Twelve spin-½ electrons on Haldane's sphere at 2l = 8 with Coulomb repulsion in the n = 1 level, total spin 0

N = 12 spin-½ electrons share the 9 orbitals of one Landau level on a sphere, a finite shell with l = 4. That is the value 2l = (3/4) N − 1 of the singlet ν = 4/3 state. With n_m the number of pairs of angular momentum 2l − m (spin triplets for odd m, singlets otherwise), and Haldane's pseudopotentials V_m as coefficients,
H = 0.8201 n₀ + 0.5826 n₁ + 0.6855 n₂ + 0.4897 n₃ + 0.4239 n₄ + 0.3884 n₅ + 0.3673 n₆ + 0.3552 n₇ + 0.3495 n₈.
These are the rounded values for 1/r (in units of e²/εℓ) in the n = 1 Landau level, with r the chord in magnetic lengths ℓ and radius √3. There is no neutralizing background. Bound the lowest energy E with total spin S = 0.

Bounds are rounded outwards (lower ones down, upper ones up), and the certificate's constant down. Gaps come from the printed numbers, and the shares of the excess are rounded to sum to 100%.

The 9 numbers n_m ≥ 0 sum to 66, of which S(S + 1)/2 + 3N(N − 2)/8 = 45 are triplets. Spread evenly over the pair states they give 35.853, the mean energy of all 2,520 states with S = S_z = 0. The best S = 0 vector in 500 occupation states (0.1 s) gives E ≤ 34.906. Gaps to the upper bound are given as shares of the 0.947 gained below that mean.

Minimizing ⟨H⟩ over mean n_m, under conditions that every state obeys, bounds E from below. The rank-k density multipole has the square G_k = 12 + 2 Σ R_k(m) n_m ≥ 0, where the 6j symbol in R_k(m) = 9(−1)^m{4 4 8−m; 4 4 k} makes it a polynomial in x = (8 − m)(9 − m)/40 − 1: R₁ = x, R₂ = (120 x² + 3 x − 40)/77. The spin density gives G′_k = 36 + 2 (Σ_triplet − 3 Σ_singlet) R_k n_m ≥ 0. The six holes form h_m = n_m − (1/3) w_m ≥ 0 pairs in a channel of w_m states, so n₀ ≥ 17/3, n₁ ≥ 15, n₂ ≥ 13/3 and so on.
With G₁ alone, the minimum 32.735 has n₁ = 360/11, n₄ = 21 and n₅ = 135/11, where R₁ ≈ 0.400, −0.500, −0.700 and G₁ = 0.
With G₁ and G₂ alone, the minimum 32.760 has n₁ = 240/7, n₄ = 789/49, n₅ = 75/7 and n₆ = 240/49, where R₂ ≈ −0.255, −0.149, 0.217, 0.573 and G₁ = G₂ = 0.
With G₁, …, G₃ alone, the minimum 32.891 has n₀ ≈ 0.839, n₁ = 360/11, n₄ ≈ 17.04, n₅ = 135/11 and n₆ = 240/77, where R₃ ≈ 0.255, −0.509, 0.474, 0.248, −0.217 and G₁ = G₂ = G₃ = 0.
With G₁, …, G₄ alone, the minimum 33.634 has n₀ ≈ 3.28, n₁ ≈ 25.80, n₃ ≈ 12.16, n₄ ≈ 17.02, n₇ = 500/71 and n₈ = 50/71, where R₄ ≈ 0.098, −0.392, 0.290, −0.233, 0.500, 1.000 and G₁ = G₂ = G₃ = G₄ = 0.
Each row gives the bound, and the multipole that its minimum violates most (relative to its constant term), both from unrounded n_m.
conditions | E ≥ | gap | worst multipole | time
G_k, k ≤ 1 | 32.735 | 229% | G₄ = −35 | <1 ms
G_k, k ≤ 2 | 32.760 | 227% | G₄ = −34 | <1 ms
G_k, k ≤ 3 | 32.891 | 213% | G₄ = −34 | <1 ms
G_k, k ≤ 4 | 33.634 | 134% | G₅ = −19 | <1 ms
G_k, k ≤ 5 | 33.863 | 110% | G₆ = −18 | <1 ms
G_k, k ≤ 6 | 34.313 | 63% | G′₂ = −20 | <1 ms
all G_k, G′_k | 34.364 | 57% | all ≥ 0 | 2 ms
+ holes | 34.705 | 21% | all ≥ 0 | 3 ms
Onsager's choice, subtracting the potential's own multipole expansion, gives 34.270 (gap 67%).

A rounded certificate for the full linear program subtracts
0.0891 G₁ + 0.0076 G₄ + 0.003 G₅ + 0.1575 h₀ + 0.1501 h₂ + 0.0132 h₃
from H, leaving the constant 0.49173 and pair energies ≥ 0.51828. So E ≥ 66·0.51828 + 0.49173 ≥ 34.698. The best trial state's excess of 0.208 over that sits, by unrounded values, in h₂ (52%), h₀ (18%), h₃ (13%) and G₄ (11%), with the other 6% in smaller terms. The unrounded certificate, which isn't printed, proves the stronger 34.705.

For cubic O, O†O + OO† has no three-body part, so it constrains the n_m too. Its positivity for O = a†a†a† (T1: 18 blocks up to 3×3, 30 ms) leaves the bound as it is. Adding O = a†a†a (T2: 24 blocks up to 9×9, 60 ms) gives 34.819 (gap 9.2%). In all, 34.819 ≤ E ≤ 34.906, with the lower bound from the run with T2, whose own certificate isn't printed.

The mean n_m at each optimum, and the structure factor from all the unrounded n_m (uncertified):
m | x | spread evenly | linear program | + T1, T2 | best trial
0 | 0.80 | 7.93 | 5.67 | 5.67 | 5.91
1 | 0.40 | 18.75 | 21.46 | 20.32 | 20.14
2 | 0.05 | 6.07 | 4.33 | 4.76 | 5.04
3 | −0.25 | 13.75 | 11.00 | 13.36 | 13.07
4 | −0.50 | 4.20 | 7.97 | 6.54 | 5.81
5 | −0.70 | 8.75 | 8.13 | 8.17 | 8.57
6 | −0.85 | 2.33 | 2.11 | 3.03 | 2.83
7 | −0.95 | 3.75 | 4.41 | 3.15 | 3.22
8 | −1.00 | 0.47 | 0.92 | 1.01 | 1.40
G_k/12 for k = 1, …, 8, linear program: 0, 0.48, 0.11, 0, 0, 0.82, 0.73, 0.48.
+ T1, T2: 0.00, 0.29, 0.31, 0.15, 0.12, 0.54, 0.51, 0.70.
Best trial: 0.00, 0.40, 0.21, 0.24, 0.14, 0.62, 0.37, 0.72.

The same conditions, spin by spin:
S | E ≥ | E ≤
0 | 34.819 | 34.906
1 | 34.786 | 34.919
2 | 34.751 | 34.885
3 | 34.765 | 34.810
The ground state must have S = 1, 2 or 3. A Zeeman term −B S_z forces S = 3 when B > 0.059.